Bound states of a tree with eight attractive vertices and three leads

The wires are AD, BC, BE, CF, HK, IJ, KL of length 1; EH, FI of length 2; AB, FG of length 3. Half-infinite leads start at G, H and K. A continuous ψ has the energy ∫ψ′² + Σαψ(vertex)², with α = −1 at A, C, E, F, G, I, K and L; α = 0 at B, D, H and J. Count the levels λ = −κ² below the continuum, and bound them.

Bounds on λ and κ are rounded outwards (lower ones down, upper ones up), and for the supersolution κ coth κℓ is rounded down and κ/sinh κℓ up. Percentages and factors come from the printed bounds, and are rounded up.

For given vertex values, named after the vertices, the least energy is approached with ψ linear on the wires and nearly constant on the leads:

A²/3 + 7B²/3 + C² + D² + E²/2 + 5F²/6 − 2G²/3 + 3H²/2 + I²/2 + J² + K² − 2AB/3 − 2AD − 2BC − 2BE − 2CF − EH − 2FG/3 − FI − 2HK − 2IJ − 2KL
= (D − A)² − (2/3)(A + B/2)² − (2/3)(G + F/2)² + (J − I)² − (1/2)(I + F)² + (3/2)(F − 2C/3)² + (1/3)(C − 3B)² − (1/2)(B + 2E)² + (5/2)(E − H/5)² + (7/5)(H − 5K/7)² + (2/7)(K − 7L/2)² − (7/2)L².

With five negative squares, there are exactly five negative levels.

Cutting every wire at its midpoint lowers all levels, and forcing ψ = 0 at a vertex's neighbours raises the lowest. Either way, each attractive vertex is left at the centre of a star, whose κ solves one equation.

vertex | cut star | pinned star
A | κ[tanh(κ/2) + tanh(3κ/2)] = 1, κ ≤ 0.816 | unbound: Σ1/ℓ = 4/3 ≥ 1
C | κ[2 tanh(κ/2)] = 1, κ ≤ 1.044 | unbound: Σ1/ℓ = 2 ≥ 1
E, I | κ[tanh(κ/2) + tanh(κ)] = 1, κ ≤ 0.888 | unbound: Σ1/ℓ = 3/2 ≥ 1
F | κ[tanh(κ/2) + tanh(κ) + tanh(3κ/2)] = 1, κ ≤ 0.627 | unbound: Σ1/ℓ = 11/6 ≥ 1
G | κ[1 + tanh(3κ/2)] = 1, κ ≤ 0.587 | κ[1 + coth(3κ)] = 1, κ ≥ 0.47
K | κ[1 + 2 tanh(κ/2)] = 1, κ ≤ 0.624 | unbound: Σ1/ℓ = 2 ≥ 1
L | κ[tanh(κ/2)] = 1, κ ≤ 1.544 | unbound: Σ1/ℓ = 1 ≥ 1

So −2.39 ≤ λ₁ ≤ −0.220.

For given vertex values, the least energy plus κ²∫ψ² is a quadratic form. Its matrix Q has the diagonal α + κ×(leads) + Σκ coth κℓ and the off-diagonals −κ/sinh κℓ. At κ = 1, (κ coth κℓ, κ/sinh κℓ) is (1.313, 0.851) for ℓ = 1; (1.037, 0.276) for ℓ = 2; (1.004, 0.100) for ℓ = 3. Rounded down and applied to (1, 1, 2, 1, 2, 1, 1, 5, 1, 1, 18, 50), Q gives

A: 1.317×1 − 0.100×1 − 0.851×1 = 0.366
B: 3.630×1 − 0.100×1 − 0.851×(2 + 2) = 0.126
C: 1.626×2 − 0.851×(1 + 1) = 1.55
D: 1.313×1 − 0.851×1 = 0.462
E: 1.350×2 − 0.851×1 − 0.276×5 = 0.469
F: 2.354×1 − 0.851×2 − 0.100×1 − 0.276×1 = 0.276
G: 1.004×1 − 0.100×1 = 0.904
H: 3.350×5 − 0.276×2 − 0.851×18 = 0.88
I: 1.350×1 − 0.276×1 − 0.851×1 = 0.223
J: 1.313×1 − 0.851×1 = 0.462
K: 2.626×18 − 0.851×(5 + 50) = 0.463
L: 0.313×50 − 0.851×18 = 0.332

Such a positive vector with no negative row (a supersolution) makes Q positive semidefinite, so λ₁ ≥ −1. In general Q has one negative pivot for each level below −κ². Take the pivots from A to L.

At κ = 0.989 they are 1.30, 3.60, 1.41, 0.745, 1.10, 1.80, 0.977, 3.25, 1.29, 0.742, 2.38, 4.8×10⁻⁶, and at 0.988 the negative one is L's −0.0011, so −0.9782 ≤ λ₁ ≤ −0.9761.
At κ = 0.702 they are 0.882, 3.01, 1.04, 0.181, 0.563, 0.708, 0.383, 2.37, 0.736, 0.0026, 0.711, −1.04, and at 0.701 the negative ones are J's −0.0042 and L's −0.22, so −0.4929 ≤ λ₂ ≤ −0.4914.
At κ = 0.636 they are 0.796, 2.88, 0.959, 0.0080, −0.703, 1.93, 0.281, 2.49, 0.785, 0.016, 1.31, −0.537, and at 0.635 the negative ones are E's −1.4, J's −0.0072 and L's −0.31, so −0.4045 ≤ λ₃ ≤ −0.4032.
At κ = 0.497 they are 0.631, 2.62, 0.811, −0.450, 0.311, −0.193, 0.335, 1.82, 0.856, 0.0042, −0.730, 1.34, and at 0.496 the negative ones are D's −0.45, F's −0.20, J's −0.0032 and L's −0.19, so −0.24701 ≤ λ₄ ≤ −0.24601.
At κ = 0.423 they are 0.555, 2.49, 0.740, −0.764, 0.194, −0.924, −0.0093, 9.68, 0.882, −0.0094, 22.2, 0.016, and at 0.422 the negative ones are D's −0.77, F's −0.94, G's −0.012, J's −0.025 and L's −0.048, so −0.17893 ≤ λ₅ ≤ −0.17808.

Against those upper bounds, κ² of the deepest cut stars overstates the binding energies by at most a factor of 2.5, a factor of 2.3, 96%, a factor of 3.3 and a factor of 3.8, and the supersolution, with κ set just above the numerical ground state's, overstates the first by at most 2.5%.

With R the inverse of the zero-energy form's matrix, changing one α by −1/Rᵥᵥ makes that form singular, and a level passes through zero.

vertex | α | Rᵥᵥ | the count becomes
A | −1 | −11/7 | 4 for α ≥ −4/11 ≈ −0.364
B | 0 | −2/7 | 4 for α ≥ 7/2
C | −1 | 3/7 | 6 for α < −10/3
D | 0 | −4/7 | 4 for α ≥ 7/4
E | −1 | 3/7 | 6 for α < −10/3
F | −1 | 6/7 | 6 for α < −13/6 ≈ −2.17
G | −1 | −9/7 | 4 for α ≥ −2/9 ≈ −0.222
H | 0 | 5/7 | 6 for α < −7/5
I | −1 | −8/7 | 4 for α ≥ −1/8 ≈ −0.125
J | 0 | −1/7 | 4 for α ≥ 7
K | −1 | 0 | 5 for every α
L | −1 | −2/7 | 4 for α ≥ 5/2